Bounds on the magnetization of the Hubbard model on a chain with triangles and three sites per cell at n = 1

Spin-½ electrons move on an infinite one-dimensional lattice with sites A, B and C in each cell. Each cell's bonds, with the far end's cell offset in brackets, are of three types:
  α: A–B, B–A(1)
  β: A–C
  γ: B–B(1)
Coordination numbers are 3 for A, 4 for B, and 1 for C.

  H = −Σ_bonds t T_ij + Σ_sites U d_i,

with T_ij = Σ_σ (c†_iσ c_jσ + h.c.), n_i = n_i↑ + n_i↓ and d_i = n_i↑ n_i↓. Here t = 1 and U = 2. There is n = 1 electron per site. Let m be twice the total Sᶻ per site, and e(m) the lowest energy per site at that m. How large can m be in a ground state, with and without a field term −b m?

Bounds are rounded outwards (lower ones down, upper ones up), the lines' intercepts down and trial values Φ up. Percentages come from the printed numbers, and the percentage of saturation is rounded up.

Lower bounds come from Anderson's argument. In a symmetry-averaged state equivalent terms have equal means, so one cell of H − μ Σ n_i − 2bSᶻ has the same mean as any cluster operator h with the same total coefficient for each type of term. That mean is at least the lowest level of h over all particle numbers. The coefficients are optimized on the sites B0 A1 B1 C1, and then on B0 A1 B1 C1 A2 B2 C2, there with T_ij and S_i·S_j allowed on further pairs (S_i the spin at i), in 3 s a point. Sites are named by position, so B1 is site B of cell 1. Upper bounds are from matrix-product states of bond dimension up to 56. The gap between the two is given relative to the energy 0.952 that the lowest trial state gains over uncorrelated sites, filled at random so as to minimize just the on-site terms. These have energy 0.

At m = 1/9, with sites numbered from 1 as listed, the coefficients on four sites, at μ = 1.574 and b = 0.65, round to
  h = −2(T_12 + T_23)/2 − T_24 − T_13 + 2 d_2 + 2(d_1 + d_3)/2 + 2 d_4 − 1.574 n_2 − 1.574(n_1 + n_3)/2 − 1.574 n_4 − 1.3 Sᶻ_2 − 1.3(Sᶻ_1 + Sᶻ_3)/2 − 1.3 Sᶻ_4.
With 0, 1, 2, … electrons the lowest levels are about 0.00, −3.92, −6.36, −8.367, −8.367, −8.09, −7.46, −5.92, −3.44. The proved minimum gives e ≥ [−8.3675 + 1.574 × 3 + 0.65 × 1/3]/3 ≥ −1.143.

At m = 7/9, the coefficients on four sites, at μ = −0.043 and b = 2.074, round to
  h = −2(T_12 + T_23)/2 − T_24 − T_13 + 2 d_2 + 2(d_1 + d_3)/2 + 2 d_4 + 0.043 n_2 + 0.043(n_1 + n_3)/2 + 0.043 n_4 − 4.148 Sᶻ_2 − 4.148(Sᶻ_1 + Sᶻ_3)/2 − 4.148 Sᶻ_4.
The levels are about 0.00, −3.76, −5.78, −6.094, −6.093, −5.63, −2.57, 0.88, 6.26. The proved minimum gives e ≥ [−6.0936 − 0.043 × 3 + 2.074 × 7/3]/3 ≥ −0.462.

The table's other lower bounds, including all those on 7 sites, come from separate certificates that are not shown. Unless stated otherwise, what follows uses the better lower bound in each row. Full polarization is m = 1. Each certificate holds at every m, as a line of slope b below e(m).
m | lower bound, 4 sites | lower bound, 7 sites | upper bound | gap | the better bound's line
0 | −1.179 | −1.015 | −0.952 | 6.6% | −1.015
1/9 | −1.143 | −1.007 | −0.941 | 6.9% | −1.025 + 0.162m
1/3 | −0.999 | −0.909 | −0.870 | 4.1% | −1.12 + 0.633m
5/9 | −0.855 | −0.722 | −0.655 | 7.0% | −1.319 + 1.073m
2/3 | −0.692 | −0.595 | −0.535 | 6.3% | −1.409 + 1.22m
7/9 | −0.462 | −0.436 | −0.384 | 5.5% | −1.962 + 1.961m
The fully polarized state is a single product state, with e(1) = 0 exactly.

Without a field, no line may lie above a trial energy at the ground state's m. Here the state with m = 0 reaches −0.952, so m ≤ (−0.952 + 1.120)/0.633 ≤ 0.27. That is 27% of saturation at most. By convexity and spin reversal e(0) is the minimum, so full polarization costs at least 0.000 + 0.952 = 0.952 and at most 0.000 + 1.015 = 1.015 per site. To beat the state with m = 7/9, saturation needs b ≥ (0.000 + 0.384)/(2/9) ≥ 1.728.

In a field, m minimizes e − bm. A line a + sm and a trial value Φ of e − bm then require a + (s − b)m ≤ Φ.
  At b = 0.4 the state with m = 1/3 reaches −1.003, so m ≤ (−1.003 + 1.319)/(1.073 − 0.4) ≤ 0.47.
  At b = 0.8 the state with m = 1/3 reaches −1.136, so m ≥ (−1.136 + 1.025)/(0.162 − 0.8) ≥ 0.17 and m ≤ (−1.136 + 1.409)/(1.22 − 0.8) ≤ 0.65.
  At b = 1.2 the state with m = 2/3 reaches −1.335, so m ≥ (−1.335 + 1.120)/(0.633 − 1.2) ≥ 0.37 and m ≤ (−1.335 + 1.962)/(1.961 − 1.2) ≤ 0.83.
  At b = 1.6 the state with m = 7/9 reaches −1.628, so m ≥ (−1.628 + 1.319)/(1.073 − 1.6) ≥ 0.58 and m ≤ (−1.628 + 1.962)/(1.961 − 1.6) ≤ 0.93.

Convexity also brackets the field that holds a given m between chords (lower limits under 0.01 are left out):
  m = 1/9: b ≤ (−0.870 + 1.007)/(2/9) ≤ 0.62
  m = 1/3: b ≥ (−0.909 + 0.941)/(2/9) ≥ 0.14 and b ≤ (−0.535 + 0.909)/(1/3) ≤ 1.13
  m = 5/9: b ≥ (−0.722 + 0.870)/(2/9) ≥ 0.66 and b ≤ (−0.384 + 0.722)/(2/9) ≤ 1.53
  m = 2/3: b ≥ (−0.595 + 0.870)/(1/3) ≥ 0.82 and b ≤ (0.000 + 0.595)/(1/3) ≤ 1.79
  m = 7/9: b ≥ (−0.436 + 0.655)/(2/9) ≥ 0.98 and b ≤ (0.000 + 0.436)/(2/9) ≤ 1.97